Boundary terms in a cluster bound for the spinless t–V model on the rectangular lattice at n = 1/2

Spinless fermions move on an infinite two-dimensional lattice. The bond vectors, in the lattice basis, are of two types:
  α (chains): (1,0), with t = 1, V = −0.5
  β (between chains): (0,1), with t = 0.8, V = −0.4
Each site has four bonds.

  H = Σ_bonds [−t T_ij + V q_i q_j],

with T_ij = c†_i c_j + h.c. and q_i = n_i − ½. There are n = 1/2 fermions per site, and e is the ground-state energy per site.

Take the cluster 01 10 11 20 21 31, with sites numbered 1 to 6 in that order. Sites are named by position, so 10 is the site at (1,0). Which equalities between the means of equivalent operators raise its lower bound on e most, starting from equal weights?

Bounds are rounded outwards (lower ones down, upper ones up). Gaps and percentages come from the printed numbers.

Averaging a ground state over the lattice's symmetries keeps its energy and gives equivalent terms equal means. So if a cluster operator h has the same total coefficient, for each type of term, as one cell of H, then e = ⟨h⟩, which is at least the lowest level λ of h over all sectors of particle number. Particle–hole symmetry makes a chemical potential unnecessary. A cluster's means refer to the lowest state of h, or to a mixture if there are several. The cluster has the bonds α 13 24 35 56, β 23 45. Equal weights give
  h = −0.25(T_13 + T_24 + T_35 + T_56) − 0.4(T_23 + T_45) − 0.125(q_1 q_3 + q_2 q_4 + q_3 q_5 + q_5 q_6) − 0.2(q_2 q_3 + q_4 q_5),
and e ≥ −0.9766. The largest sector has 20 states. Some of the means that should agree are (uncertified)
  T_13 0.750, T_24 0.510, T_35 0.199;
  q_1 q_3 −0.134, q_2 q_4 −0.048, q_3 q_5 −0.002.

Upper bounds come from trial states. Uncorrelated sites, filled at random, have energy 0. A Hartree–Fock state with about equal densities on all sites gives e ≤ −0.7024. Separate strips holding 7/8 of the bonds, in matrix-product states of bond dimension 50, give e ≤ −0.6663. A gap is the distance from a lower bound to −0.7024, relative to the energy 0.7024 gained over the uncorrelated sites.

If operators F and G are equivalent in the lattice, a multiple of F − G may be added to h, and the best one forces ⟨F⟩ = ⟨G⟩. Below, operators are averaged over the permutations generated by (1 6)(2 4)(3 5). For the five types of operator whose means disagree most, among simple ones on up to three orbitals, imposing just the most violated relation gives
  T_13 − T_35, with mean 0.551: e ≥ −0.8935;
  q_3 T_25 − q_3 T_12, with mean 0.189: e ≥ −0.9308;
  q_3 q_5 − q_1 q_3, with mean 0.132: e ≥ −0.9253;
  q_1 T_34 − q_2 T_46, with mean 0.076: e ≥ −0.9492;
  q_2 q_5 − q_1 q_2, with mean 0.010: e ≥ −0.9758.
Each step below makes such trials and keeps the best, reoptimizing all coefficients. An arrow is a translation, and ~ another symmetry.
step | F | G | their sites | ⟨F⟩, ⟨G⟩ before | both after | lower bound | its rise as a share of the starting gap
1 | T_13 | T_35 | 01 11 → 11 21 | 0.750, 0.199 | 0.594 | −0.8935 | 30%
2 | T_35 | T_24 | 11 21 → 10 20 | 0.594, 0.339 | 0.643 | −0.8764 | 6.2%
3 | q_3 T_12 | q_2 T_34 | 11 01 10 ~ 10 11 20 | −0.109, −0.148 | −0.121 | −0.8739 | 0.9%

Step 3 brings in operators that h did not contain. Rounded to three decimals, the final certificate adds to h
  0.37(T_13 − T_35) + 0.165(T_35 − T_24) + 0.132(q_3 T_12 − q_2 T_34).
With 0, 1, 2, … fermions the lowest levels are about −0.23, −0.840, −0.858, −0.874, −0.858, −0.840, −0.23. The proved minimum gives e ≥ −0.8739.

Optimizing the weights of H's terms imposes 4 relations and gives −0.8739. Whole families add next to nothing to that. The trials were of q_i q_j and q_k T_ij, alone and in combination.

The gap 0.1715 of the best bound splits among the terms of H by the difference of their uncertified means:
term | coefficient per site | mean in the bound | in the best trial state | part of the gap
T_ij on α bonds | −1 | 0.661 | 0.502 | 0.159
q_i q_j on α bonds | −0.5 | −0.102 | −0.063 | −0.020
T_ij on β bonds | −0.8 | 0.333 | 0.301 | 0.026
q_i q_j on β bonds | −0.4 | −0.005 | −0.023 | 0.007

Result: −0.8739 ≤ e ≤ −0.7024, a gap of 24%. The lower bound comes from step 3, as worked above.